Temple's bound for H₁₂¹¹⁺ as an eclipsed pentagonal dumbbell

Nucleus 1 (charge 1) is at (0,0,0.6); nucleus 2 (charge 1) is at (0,0,−0.6); nuclei 3–7 (charge 1) are at height z = 1.2, 0.85 from the z axis, at azimuths 0°, 72°, …, 288°; nuclei 8–12 (charge 1) are at height z = −1.2, 0.85 from the z axis, at azimuths 0°, 72°, …, 288°. They are held fixed. An electron in ℝ³, at distances r₁, …, r₁₂ from them, has H = −½Δ − 1/r₁ − … − 1/r₁₂ in atomic units. We enclose its ground energy E from a trial function's mean ⟨H⟩ and variance σ².

Bounds are rounded outwards (lower ones down, upper ones up), and gaps come from the printed numbers. Each basis's ⟨H⟩ and Eckart's numerator are rounded up, and ρ and Eckart's denominator down.

The point group D₅h makes the sites within {1,2} and {3–12} equivalent. The distances, which the sums use unrounded, are
site | to 1,2 | to 3–12 | others' charge/distance, summed | ⟨H⟩ in its 1s orbital
1 | 1.2 | 1.04 (×5), 1.99 (×5) | 8.15 | −7.12
3 | 1.04, 1.99 | 0.999 (×2), 1.62 (×2), 2.4, 2.60 (×2), 2.89 (×2) | 6.58 | −6.10

The ground state has no node, so the group leaves it unchanged, and all trial functions below are invariant too. If ρ is at most the next level of that symmetry, then ⟨(H−E)(H−ρ)⟩ ≥ 0, so E ≥ ⟨H⟩ − σ²/(ρ − ⟨H⟩) once ⟨H⟩ < ρ. Birman–Schwinger with N Sturmian shells on each of the 12 sites and a bounded tail certifies these floors under the first three such levels:
N | lowest | second | third | time
2 | −11.8 | −10.9 | −9.30 | 40 ms
4 | −8.71 | −6.71 | −5.44 | 40 ms
6 | −8.40 | −6.14 | −4.98 | 60 ms
8 | −8.38 | −6.08 | −4.93 | 0.1 s
12 | −8.38 | −6.07 | −4.92 | 0.6 s
18 | −8.371 | −6.059 | −4.913 | 10 s
So take ρ = −6.06.

As a first trial function u, add up
10e^(−1.2rᵢ²) + 4e^(−8rᵢ²) for i = 1,2;
e^(−1.2rᵢ²) + e^(−8rᵢ²) for i = 3–12.
With T = −½Δ and V = T − H, normalized u has ⟨T⟩ = 1.35, ⟨V⟩ = 9.70, ‖Tu‖² = 4.485, 2⟨Tu,Vu⟩ = 31.621 and ⟨V²⟩ = 97.702. So ⟨H⟩ is in [−8.35, −8.34] and σ² = ‖Hu‖² − ⟨H⟩² ≈ 4.485 − 31.621 + 97.702 − 69.638, from unrounded integrals, is at most 0.928, which gives E ≥ −8.35 − 0.928/2.28 ≥ −8.76.

Now give each site Gaussians with exponents 0.06×2.5ʲ, j = 0–31 for s, 1–10 for p, 1–6 for d and 2–4 for f, and keep their combinations of that symmetry; the interval integrals take 75 s. Temple uses the Ritz vector, and Lehmann's bound is Temple's maximized over the basis, which grows in j or in angular momentum, whichever gives the smaller σ². The split is the percentage of σ² within 0.08 of a site, from 0.08 to 0.8, and beyond 0.8 (uncertified).
basis | size | ⟨H⟩ | σ² ≤ | split | Temple | Lehmann | its gap/(−E)
s, j≤3 | 8 | −8.270 | 1.67 | 39/51/10 | −9.03 | −8.95 | 8.1%
s, j≤6 | 14 | −8.355 | 0.738 | 75/24/1 | −8.68 | −8.64 | 3.4%
s, j≤10 | 22 | −8.3565 | 0.241 | 47/49/4 | −8.462 | −8.436 | 0.95%
sp, j≤10 | 52 | −8.3693 | 0.126 | 93/6/1 | −8.424 | −8.420 | 0.61%
sp, j≤15 | 62 | −8.36936 | 0.0207 | 64/33/3 | −8.3784 | −8.3765 | 0.085%
sp, j≤20 | 72 | −8.36936 | 0.00984 | 23/70/7 | −8.3737 | −8.3720 | 0.032%
spd, j≤20 | 96 | −8.369687 | 0.00148 | 84/13/3 | −8.37033 | −8.37030 | 0.0073%
spd, j≤25 | 106 | −8.369687 | 0.000371 | 38/51/11 | −8.36985 | −8.36983 | 0.0017%
spdf, j≤25 | 121 | −8.3696914 | 0.000211 | 64/30/6 | −8.369783 | −8.369777 | 0.0010%
spdf, j≤31 | 133 | −8.3696914 | 9.42×10⁻⁵ | 19/67/14 | −8.369733 | −8.369727 | 0.00043%
In the last row Temple's bound is 9.42×10⁻⁵/2.31 ≈ 4.1×10⁻⁵ under ⟨H⟩, and beats the Sturmian floor −8.371.

Raising the top exponent from 572 to 55879 divides σ² by 6.1 and lifts Temple's bound by 0.046, while the unrounded ⟨H⟩ moves by 8×10⁻⁶. A missing cusp costs variance in proportion to (charge × ψ)² at the site. The best ψ has |ψ| = 0.70 at {1,2} and |ψ| = 0.25 at {3–12}, which, counting every site, predicts shares of 61% and 39%; within 0.08 of the sites, the row sp, j≤10 has 60% and 40%. In the row sp, j≤20, Lehmann's vector cuts Temple's error, measured from −8.3696914, 1.7-fold although only 97% of it is the wanted state; 3% is the last row's second Ritz state, at −6.06.

Leaving out some of the 133 functions moves the two unrounded bounds as follows:
left out | ⟨H⟩ rises by | Lehmann falls by
j>10 | 7.8×10⁻⁶ | 0.048
exponents up to 0.15 | 8.2×10⁻⁸ | 6.9×10⁻⁷
p | 0.00046 | 0.0055
d | 9.7×10⁻⁵ | 0.00052
f | 4.0×10⁻⁶ | 4.6×10⁻⁵
those on {1,2} | 0.017 | 0.064
those on {3–12} | 0.015 | 0.024

The second level's floor from N = 2, −10.9, is under E itself and can't serve as ρ. With ρ = −6.71 from N = 4, Temple's last gap would be 5.7×10⁻⁵ in place of 4.1×10⁻⁵. Ignoring symmetry, ρ couldn't exceed the first excited level, about −7.763 (uncertified), which would widen the gap at least 3.8-fold. Lehmann's method with two levels under ρ = −4.92 gives E ≥ −8.369715. Its floor for the second level of this symmetry, with the second Ritz value, puts that level in [−6.05767, −6.05752], which is [2.31202, 2.31220] above E. By Eckart's inequality, at most (⟨H⟩ − E)/(ρ − E) ≤ 2.4×10⁻⁵/2.30 ≤ 1.1×10⁻⁵ of the last Ritz vector's squared norm lies outside the true state. Altogether −8.369715 ≤ E ≤ −8.3696914.